Local-energy lower bounds in the Pᵉ sector of charges −2, −1, +4 with masses 1, 6, 6

Particles 1, 2 and 3 have charges −2, −1, +4 and masses 1, 6, 6, and move in continuous space. With ħ = 1,
H = p₁²/2 + p₂²/12 + p₃²/12 − 8/r₁ − 4/r₂ + 2/r₁₂,
where r₁ and r₂ are measured from particle 3 and p₃ = −p₁ − p₂.
The Pᵉ sector has L = 1 and even parity. It has no s orbitals, so its continuum starts at E∞ = −48/7, the 2p energy of the pair (1, 3), whose reduced mass is 6/7. Bound the bottom E₁ of its spectrum from below without knowing any higher level, with gaps relative to the binding energy B = E∞ − E₁.

Bounds and the final range are rounded outwards (lower ends down, upper ends up). Gaps come from the printed numbers.

Barta's inequality. Every function of the sector with L_z = 1 is A times a function of r₁, r₂, r₁₂, with wⱼ = xⱼ + iyⱼ and A = w₁z₂ − z₁w₂. Take φ = N exp(−S) with N = A, which needn't be normalizable. Writing ψ = φf gives ⟨H⟩ = ∫ |φ|² Σᵢ|∇ᵢf|²/(2mᵢ) + ⟨Hφ/φ⟩, so E₁ is at least the infimum of the local energy Hφ/φ = V + Σᵢ(ΔᵢS − |∇ᵢS|² + 2∇ᵢS·∇ᵢN/N)/(2mᵢ), as the kinetic energy annihilates N. The poles of the potential V cancel if S's slope in each distance is exactly that pair's reduced mass times its attraction, divided by 1 plus the order of N's zero where that pair meets, here (6/7) × 8/2, 3 × 4/2 and −(6/7) × 2/2. That gives S₀ = (24/7)r₁ + 6r₂ − (6/7)r₁₂ and, with θᵢ the angle at particle i,
Hφ/φ = −93/7 + (144/49) cos θ₁ + (6/7) cos θ₂ − (24/7) cos θ₃.
This is least on a straight line, since a stationary triangle would need all three cosines' coefficients to share a strict sign. With particle 1, 2 or 3 in the middle it is −921/49, −717/49 or −297/49, so E₁ ≥ −921/49. Dropping the repulsion and p₃² gives −20, which is worse. From above, 140 Hylleraas terms give E₁ ≤ −10.3168, which sets the scale B ≈ 3.460.

Cubic corrections. Take S = S₀ + P/(ℓ² + r₁² + r₂²) with ℓ = 1, where the cubic P leaves those slopes unchanged wherever two particles meet. Hφ/φ is concave in P, so the best P solves a convex problem. Its terms were dropped one at a time, always the one least missed on a sample of triangles. The table admits them in the reverse order, and gives the best bound so far:
term added | E₁ ≥ | gap/B
r₁₂² | −921/49 | 2.5
r₂(r₁² − r₁₂²) | −16.07 | 1.7
r₁³ | −14.37 | 1.2
r₂³ | −14 | 1.1
r₁(r₂² − r₁₂²) | −13.66 | 0.97
r₁₂³ | −13.28 | 0.86
[r₁r₂(r₁ + r₂ − r₁₂) + r₁₂(r₁² + r₂²)/2] | −12.34 | 0.58
r₂² | −12.17 | 0.54
r₁² | −11.98 | 0.48
r₁₂(r₁² − r₂²) | −11.9 | 0.46
With all the terms, ℓ = 0.2 gives −12.4, ℓ = 0.4 gives −12.17 and ℓ = 4 gives −13.36.

Certificates. Clearing denominators turns Hφ/φ − E into a polynomial of degree 11, and its Bernstein coefficients are checked to be nonnegative on boxes of size and shape that cover all triangles, however large. With P's coefficients rounded, which can cost a little,
P = 0.48r₁₂² − 0.99r₂(r₁² − r₁₂²) proves E₁ ≥ −16.1;
P = 1.2r₁₂² − r₁³ − 1.2r₂³ − 0.46r₁(r₂² − r₁₂²) − 0.29r₂(r₁² − r₁₂²) proves E₁ ≥ −13.82;
P = 0.665r₁² + 1.61r₂² + 0.945r₁₂² − 1.83r₁³ − 2.7r₂³ − 0.802r₁₂³ − 1.32r₁(r₂² − r₁₂²) − 1.23r₂(r₁² − r₁₂²) + 1.1[r₁r₂(r₁ + r₂ − r₁₂) + r₁₂(r₁² + r₂²)/2] proves E₁ ≥ −11.99. On a few triangles, the local energy of S₀ compares as follows with that for the last P, whose three parts use the unrounded slopes:
r₁, r₂, r₁₂ | Hφ/φ for S₀ | S's three slopes | V | terms linear in S | quadratic term | Hφ/φ
0.3, 0.6, 0.3 | −18.8 | 3.25, 5.31, −0.112 | −26.7 | 30.1 | −14.0 | −10.6
0.3, 0.6, 0.6 | −12.7 | 3.30, 5.37, 0.300 | −30.0 | 32.0 | −12.4 | −10.4
0.3, 1.5, 1.2 | −18.8 | 3.39, 3.33, 0.632 | −27.67 | 28.72 | −8.89 | −7.84
0.3, 1.5, 1.8 | −6.1 | 3.71, 3.45, 0.480 | −28.2 | 31.1 | −10.1 | −7.2
0.6, 0.3, 0.3 | −14.6 | 2.68, 6.06, −0.101 | −20.000 | 22.814 | −12.858 | −10.044
0.9, 1.2, 1.5 | −10.8 | 2.68, 3.99, 0.824 | −10.9 | 9.2 | −9.0 | −10.7
1.5, 0.6, 1.2 | −13.1 | 1.46, 5.75, 0.742 | −10.3 | 9.7 | −8.8 | −9.4
1.8, 2.4, 3 | −10.8 | 2.80, 3.39, 0.761 | −5.4 | 4.4 | −8.5 | −9.5

What holds the cubic bound down at ℓ = 1. The dual optimum (uncertified) is a distribution over the triangles where Hφ/φ is least. Each row merges nearby triangles and shows the heaviest:
weight | r₁, r₂, r₁₂
55% | 0.74, 0.60, 1.10
19% | 0.656, 0.049, 0.607 (flat)
8% | infinitely large, as 1.00 : 1.00 : ≈ 0 (flat)
8% | 0.312, 0.312, ≈ 0 (flat)
4% | infinitely large, as 0.29 : 0.92 : 1.00
4% | infinitely large, as ≈ 0 : 1.00 : 1.00 (flat)
2% | all others

Higher degrees. Take S = S₀ + P/(ℓ² + r₁² + r₂²)ⁿ, with P of degree 2n + 1 and ℓ from a coarse scan:
n | coefficients | ℓ | E₁ ≥ | gap/B | seconds
1 | 10 | 1 | −11.9 | 0.46 | 1
2 | 40 | 0.7 | −10.493 | 0.051 | 9
3 | 98 | 0.7 | −10.3354 | 0.0054 | 50
So −10.3354 ≤ E₁ ≤ −10.3168. The binding energy lies between 3.4596 and 3.4783.